Intermediate Hamiltonians for a Jaffe halo

In the continuum in three dimensions, H = −½∇² + V(r) (ħ = 1, unit mass), with V(r) = −50 ln(1 + 1/r). Bound the lowest level E with ℓ = 2 and with ℓ = 3, by splitting off a solvable Coulomb Hamiltonian H₀ and projecting the rest on N functions. Errors, in brackets, are relative to the binding energy.

Bounds are rounded outwards (lower ones down, upper ones up), and the Sturmians' κ and Z in the safe direction. Errors come from the printed numbers; those marked "under" are worst cases, rounded up.

Write H = H₀ + W with W > 0. By Cauchy–Schwarz, W ≥ Σ|i⟩(B⁻¹)ᵢⱼ⟨j| for any N functions, where Bᵢⱼ = ⟨i|1/W|j⟩. Bazley takes H₀'s lowest eigenstates, so the levels are bounded below by those of an N×N matrix, but capped at the first level of H₀ that is left out. Ritz's upper bound uses ⟨i|W|j⟩ in place of B⁻¹. Integrals and eigenvalues are enclosed in interval arithmetic, and errors are measured from the middle of a validated node count's interval. The tables give that matrix's lowest eigenvalue, the cap, and the resulting bounds.

For ℓ = 2, −35.4434204 < E < −35.4434203, and the next level is between −25.34424 and −25.34423. The base potential −53/r leaves W = 53/r − 50 ln(1/r + 1). H₀'s levels begin −2809/18, −2809/32 and −56.18, and its first two reduced radial functions are r³e^(−53r/3) and (1 − 53r/12)r³e^(−53r/4). In the first, ⟨1/W⟩ ≈ 0.00582994, whose inverse 171.528 replaces ⟨W⟩ ≈ 218.567. For N = 2, with normalized functions, B ≈ [[0.005829944, −0.002564957], [−0.002564957, 0.01484291]] and B⁻¹ ≈ [[185.642, 32.0803], [32.0803, 72.9159]].
N | matrix's lowest | cap | lower | Ritz | lower, next level
1 | 15.47 | −2809/32 | −87.8 (148%) | 62.6 (277%) | −87.8 (246%)
2 | −31.67 | −56.18 | −56.2 (59%) | −27.6 (22%) | −56.2 (122%)
3 | −35.4132 | −2809/72 | −39.1 (10%) | −35.25 (0.55%) | −39.1 (54%)
4 | −35.444071 | −2809/98 | −35.44408 (0.0019%) | −35.44266 (0.0021%) | −28.7 (13%)
6 | −35.443844 | −2809/162 | −35.44385 (0.0012%) | −35.44306 (0.0010%) | −25.34498 (0.0029%)
The cap sets the lower bound on E at N = 1, 2 and 3.

The deeper base −74/r, tuned for N = 6, has the levels −2738/9, −1369/8 and −109.52. In its lowest state, ⟨1/W⟩ ≈ 0.002436764, whose inverse 410.380 replaces ⟨W⟩ ≈ 500.573. For N = 2, with normalized functions, B ≈ [[0.002436764, −0.0009318152], [−0.0009318152, 0.005520574]] and B⁻¹ ≈ [[438.696, 74.0473], [74.0473, 193.639]].
N | matrix's lowest | cap | lower | Ritz | lower, next level
1 | 106.2 | −1369/8 | −172 (385%) | 197 (656%) | −172 (579%)
2 | −14.33 | −109.52 | −109.6 (209%) | −4.2 (88%) | −109.6 (332%)
3 | −32.84 | −1369/18 | −76.1 (115%) | −31.2 (12%) | −76.1 (200%)
4 | −35.337 | −2738/49 | −55.9 (58%) | −35.21 (0.66%) | −55.9 (121%)
6 | −35.4434556 | −2738/81 | −35.443456 (0.00010%) | −35.443383 (0.00011%) | −33.9 (34%)
The cap sets the lower bound on E at N = 1, 2, 3 and 4.

Bound Coulomb states are not complete, but the Sturmians Sₙ, which are r³ e^(−κr) times Laguerre polynomials orthonormal in the weight 1/r, are. With a base −Z/r, they make H₀ + ½κ² diagonal, with entries κ(n + 3) − Z for n = 0, 1, …. Projecting W on Sₙ/r then proves E ≥ −½κ² if that diagonal plus B⁻¹ is positive, and no omitted entry is negative. Any Z ≥ 50 keeps W positive, and Z is taken about as large as the omitted entries allow. The Ritz column uses its own κ, at which −½κ² is its result, with a safety margin of 0.00002%. For N = 1, κ = 13.25 and Z = 53 give the entries −13.25 and 0, and B⁻¹ ≈ 34.0176 lifts the first to 21. For N = 2, κ = 10.6 and Z = 53 give the entries −21.2, −10.6 and 0. Then B ≈ [[0.0314854, −0.00418270], [−0.00418270, 0.0345959]], and the sum [[11.0792, 3.90261], [3.90261, 18.7770]] has determinant 190.
N | κ | Z | lower | Sturmian Ritz | time
1 | 13.25 | 53 | −87.8 (148%) | −31.1 (12%) | 0.2 s
2 | 10.6 | 53 | −56.2 (59%) | −35.12 (0.91%) | 0.4 s
3 | 8.84 | 53 | −39.1 (10%) | −35.4391 (0.012%) | 0.6 s
4 | 8.419432326 | 58.9 | −35.44342035 (under 2×10⁻⁷%) | −35.4434126 (0.000022%) | 0.9 s
From below, four Sturmians beat the best result with six bound states.

For ℓ = 3, −27.2408710 < E < −27.2408709, and the next level is between −20.41180 and −20.41179. With the base −53/r, H₀'s levels begin −2809/32, −56.18 and −2809/72, and its first two reduced radial functions are r⁴e^(−53r/4) and (1 − 53r/20)r⁴e^(−53r/5). In the first, ⟨1/W⟩ ≈ 0.01184789, whose inverse 84.4032 replaces ⟨W⟩ ≈ 104.292. For N = 2, with normalized functions, B ≈ [[0.0118479, −0.00506899], [−0.00506899, 0.0264928]] and B⁻¹ ≈ [[91.9284, 17.5891], [17.5891, 41.1115]].
N | matrix's lowest | cap | lower | Ritz | lower, next level
1 | −3.38 | −56.18 | −56.2 (106%) | 16.6 (161%) | −56.2 (175%)
2 | −25.50 | −2809/72 | −39.1 (44%) | −23.4 (14%) | −39.1 (92%)
3 | −27.23410 | −2809/98 | −28.7 (5.4%) | −27.172 (0.25%) | −28.7 (41%)
4 | −27.241071 | −2809/128 | −27.24108 (0.00077%) | −27.24062 (0.00092%) | −22.0 (7.8%)
6 | −27.2409504 | −14.045 | −27.240951 (0.00029%) | −27.240786 (0.00031%) | −20.41204 (0.0012%)
The cap sets the lower bound on E at N = 1, 2 and 3.

The deeper base −72/r, tuned for N = 6, has the levels −162, −103.68 and −72. In its lowest state, ⟨1/W⟩ ≈ 0.00490026, whose inverse 204.071 replaces ⟨W⟩ ≈ 240.808. For N = 2, with normalized functions, B ≈ [[0.00490026, −0.00178589], [−0.00178589, 0.00975011]] and B⁻¹ ≈ [[218.668, 40.0526], [40.0526, 109.899]].
N | matrix's lowest | cap | lower | Ritz | lower, next level
1 | 42.07 | −103.68 | −103.7 (281%) | 79 (390%) | −103.7 (408%)
2 | −15.89 | −72 | −72.0 (164%) | −10.4 (62%) | −72.0 (253%)
3 | −25.84 | −2592/49 | −52.9 (94%) | −24.9 (8.6%) | −52.9 (159%)
4 | −27.1894 | −40.5 | −40.5 (49%) | −27.12 (0.44%) | −40.5 (98%)
6 | −27.24087248 | −25.92 | −27.2408725 (5.7×10⁻⁶%) | −27.2408695 (5.3×10⁻⁶%) | −26.0 (27%)
The cap sets the lower bound on E at N = 1, 2, 3 and 4.

With Sturmians, the entries are κ(n + 4) − Z. For N = 1, κ = 10.6 and Z = 53 give the entries −10.6 and 0, and B⁻¹ ≈ 28.6886 lifts the first to 18. For N = 2, κ = 8.84 and Z = 53 give the entries −17.64, −8.8 and 0.04. Then B ≈ [[0.0374043, −0.00533648], [−0.00533648, 0.0408257]], and the sum [[9.60295, 3.56103], [3.56103, 16.1599]] has determinant 140.
N | κ | Z | lower | Sturmian Ritz | time
1 | 10.6 | 53 | −56.2 (106%) | −24.7 (9.3%) | 0.1 s
2 | 8.84 | 53 | −39.1 (44%) | −27.06 (0.66%) | 0.3 s
3 | 7.58 | 53 | −28.8 (5.7%) | −27.2391 (0.0065%) | 0.5 s
4 | 7.381174837 | 59 | −27.24087099 (under 4×10⁻⁷%) | −27.2408644 (0.000024%) | 0.7 s
From below, four Sturmians beat the best result with six bound states.